Moment hierarchy for the spin-3/2 Heisenberg model on a 1/4-depleted square lattice, J = (1, 0.3)

Spins 3/2 sit on an infinite square lattice with 1/4 of its sites removed. Its 2D cell has six sites (A1, A2, B1, B2, C1, C2), and B1(0,−1) is B1 shifted by (0,−1) cells. Each cell's eight bonds form two symmetry classes:
class 1, J₁ = 1: A1–B1, A1–B2, A2–B1(0,−1), A2–B2(−1,−1) (making chains)
class 2, J₂ = 0.3: A1–C1, A1–C2, A2–C1, A2–C2 (making squares)
H = Σ J Sᵢ·Sⱼ counts each bond once, with ħ = 1. Bound the ground-state energy per site, e.

Bounds and proved ranges are rounded outwards (lower ends down, upper ends up), and a tiny safety margin can shift even round values. Gaps and percentages come from the printed numbers.

Let c₁, c₂ be the means of ⟨S·S⟩ over each class. Then e = (2/3)c₁ + 0.2 c₂. Squares give a first bound. Their four-spin terms cancel by S×S = iS, and an unbonded pair is given its extreme S·S.
Let S be A1's spin, and L₁ the sum over B1, B2 and L₂ the sum over C1, C2. For U = −4.69 S − 1.5 L₁ − 0.41 L₂ + iS×(L₁ + 0.28 L₂) and V = 7.04 + S·(L₁ + 0.28 L₂),
  0 ≤ U†·U + V² = 132.046975 + 33.53 S·L₁ + 10.1066 S·L₂ + 6L₁² + 3.33 L₁·L₂ + 0.4621 L₂².
On average S·L₁ = 2c₁, S·L₂ = 2c₂, L₁² ≤ 12, L₁·L₂ ≤ 9 and L₂² ≤ 12, so 67.06 c₁ + 20.2132 c₂ ≥ −239.562175.
Multiplying by 0.009895 gives e ≥ −2.37047 + R, with the remainder R = 0.00311 c₁ − 0.00001 c₂ (rounded away from zero). Since c₁ ≥ −15/4 and c₂ ≤ 9/4, R ≥ −0.01169. So e ≥ −2.3822.

Any state bounds e from above. These repeat a unit along the given cell vectors, perhaps with commuting or disjoint gates on top, so that interval arithmetic can evaluate them on the infinite lattice.
optimized unit | repeated by | e ≤
six unentangled spins | (1,0) (0,1) | −1.95 + 10⁻⁶
six spins with 8 commuting gates exp(−iθSᶻSᶻ), one a bond, in local axes | (1,0) (0,1) | −2.2117
three 8-site clusters | (2,2) (1,−1) | −2.1912
three 8-site clusters joined by four 2-site gates | (2,2) (1,−1) | −2.2519

The matrix ⟨P†Q⟩ over any list of operators is positive semidefinite in every state. A ground state averaged over symmetries keeps its energy, so entries can be equated under translations and 4 point operations, and many vanish or coincide by spin symmetries and time reversal. Optimizing over the remaining entries, or moments, is a semidefinite program, whose dual certificate is verified in interval arithmetic. Lists are centred on A1, B1 and C1, with 1 included, and reach is the sum of an operator's sites' distances from the centre, in bonds. For example, with A1, B1, C1 as sites 0 to 2, the matrix's real part, summed over components, includes
P \ Q | S₀ | S₁ | S₂ | iS₀×S₁ | iS₀×S₂
S₀ | 15/4 | c₁ | c₂ | −c₁ | −c₂
S₁ | c₁ | 15/4 | ⟨S₁·S₂⟩ | c₁ | 0
S₂ | c₂ | ⟨S₁·S₂⟩ | 15/4 | 0 | c₂
iS₀×S₁ | −c₁ | c₁ | 0 | 225/16 − c₁ − ⟨(S₀·S₁)²⟩ | (15/4)⟨S₁·S₂⟩ − Re⟨(S₀·S₁)(S₀·S₂)⟩
iS₀×S₂ | −c₂ | 0 | c₂ | (15/4)⟨S₁·S₂⟩ − Re⟨(S₀·S₁)(S₀·S₂)⟩ | 225/16 − c₂ − ⟨(S₀·S₂)²⟩

rung | operators added (how many at each centre) | moments | e ≥ | relative gap to −2.2519 | uncertified c₁, c₂ | seconds
1 | Sᵢ to reach 1 (5+3+3) | 8 | −3.2501 | 44% | −3.75, −3.75 | <0.1
2 | Sᵢ to reach 5 (38+31+32) | 118 | −3.2501 | 44% | −3.75, −3.75 | <0.1
3 | Sᵢ·Sⱼ on bonds to reach 7 (24+24+24) | 220 | −3.2501 | 44% | −3.75, −3.75 | <0.1
4 | Sᵢ×Sⱼ on bonds to reach 7 (24+24+24) | 407 | −2.3504 | 4.4% | −2.80, −2.40 | 0.2
5 | rank-2 SᵢSⱼ on bonds to reach 7 (24+24+24) | 407 | −2.3499 | 4.4% | −2.80, −2.40 | 0.2
6 | products of spins two steps apart to reach 2 (27+21+18) | 761 | −2.2951 | 1.9% | −2.77, −2.24 | 0.6
7 | three-spin products to reach 4 (44+28+32) | 1346 | −2.2873 | 1.6% | −2.76, −2.24 | 2
8 | Sᵢ to reach 6 (47+51+48); Sᵢ×Sⱼ on bonds to reach 11 (56+56+56); products of spins two steps apart to reach 6 (96+93+84); three-spin products to reach 7 (84+84+72) | 4401 | −2.2847 | 1.5% | −2.75, −2.25 | 33
Rank 2 is the symmetric traceless part of the tensor product, and pairs two steps apart get all three products. Three-spin products live on connected triples, as Sᵢ(Sⱼ·Sₖ) and Sᵢ·(Sⱼ×Sₖ). The levels of a two-arm star require 2c₁ ≥ −6, but rungs 1, 2 and 3 have −7.50, −7.50 and −7.50. Rung 4 has −5.60. Here and below, a list inherits the bound of any list that it contains, where that is higher than its own solve gave.

Starting from rung 7's −2.2873, each group of operators is either dropped or extended by one shell, and the extensions' gains were used to choose rung 8:
operators | e ≥ if dropped | next reach (how many) | moments | e ≥ if extended
Sᵢ | −2.3090 | 6 (47+51+48) | 1564 | −2.2872
Sᵢ·Sⱼ on bonds | −2.2916 | 9 (40+34+36) | 1467 | −2.2873
Sᵢ×Sⱼ on bonds | −2.3602 | 9 (40+34+36) | 1588 | −2.2869
rank-2 SᵢSⱼ on bonds | −2.2873 | 9 (40+34+36) | 1709 | −2.2873
products of spins two steps apart | −2.2916 | 4 (57+51+48) | 1708 | −2.2864
three-spin products | −2.2951 | 5 (44+52+56) | 1640 | −2.2870
Dropping Sᵢ×Sⱼ on bonds costs most, 0.0729 or 206% of that rung's gap. Of the extensions that were run, that of products of spins two steps apart gains most, 0.0009 or 2.5% of that rung's gap. Adding products of spins two steps apart gained 0.0548 at first, but only 0.0043 of that is lost by dropping them now.

Rung 8 raises the −2.3822 worked out above to −2.2847, with a separate certificate that isn't printed. So −2.2847 ≤ e ≤ −2.2519, which is 0.3019 to 0.3347 below the unentangled state's −1.95. Quantum Monte Carlo on 864 sites at temperature 1/20 gives an uncertified −2.2744 ± 0.0004, 31% of the way from the lower bound to the upper. Minimizing and maximizing a mean under rung 7 and e ≤ −2.2519 bounds it too.
symmetry-averaged mean | rung 8, uncertified | best trial state | proved range
c₁ | −2.752 | −2.738 | −2.834 to −2.617
c₂ | −2.249 | −2.132 | −2.535 to −1.814
S·S on A1–A2 (2 steps) | 1.664 | not run | 0.591 to 2.134
S·S on A1–A2(0,1) (2 steps) | 1.976 | not run | 1.605 to 2.181
S·S on A1–B1(1,0) (3 steps) | −1.847 | not run | −2.285 to −1.205 (valid, but the solve stopped short)
S·S on A1–B1(0,−1) (3 steps) | −1.649 | not run | −2.221 to −0.560 (valid, but the solve stopped short)
S·S on A1–A1(1,0) (4 steps) | 1.706 | not run | not run

At other values of the spin S, rung 7 and a state with commuting gates, its repeating unit and angles chosen afresh for each row, give these bounds, beside the rung's uncertified means, all divided by S²:
S | e/S² ≥ | e/S² ≤ | relative gap | c₁ | c₂ | S·S on A1–A2
1/2 | −1.3462 | −1.2605 | 6.8% | −1.74 | −0.95 | 0.48
1 | −1.0982 | −1.0464 | 5.0% | −1.35 | −0.98 | 0.64
2 | −0.9773 | −0.9526 | 2.6% | −1.17 | −1.00 | 0.81
5/2 | −0.9543 | −0.9347 | 2.1% | −1.13 | −1.00 | 0.85
3 | −0.9392 | −0.9230 | 1.8% | −1.11 | −1.00 | 0.87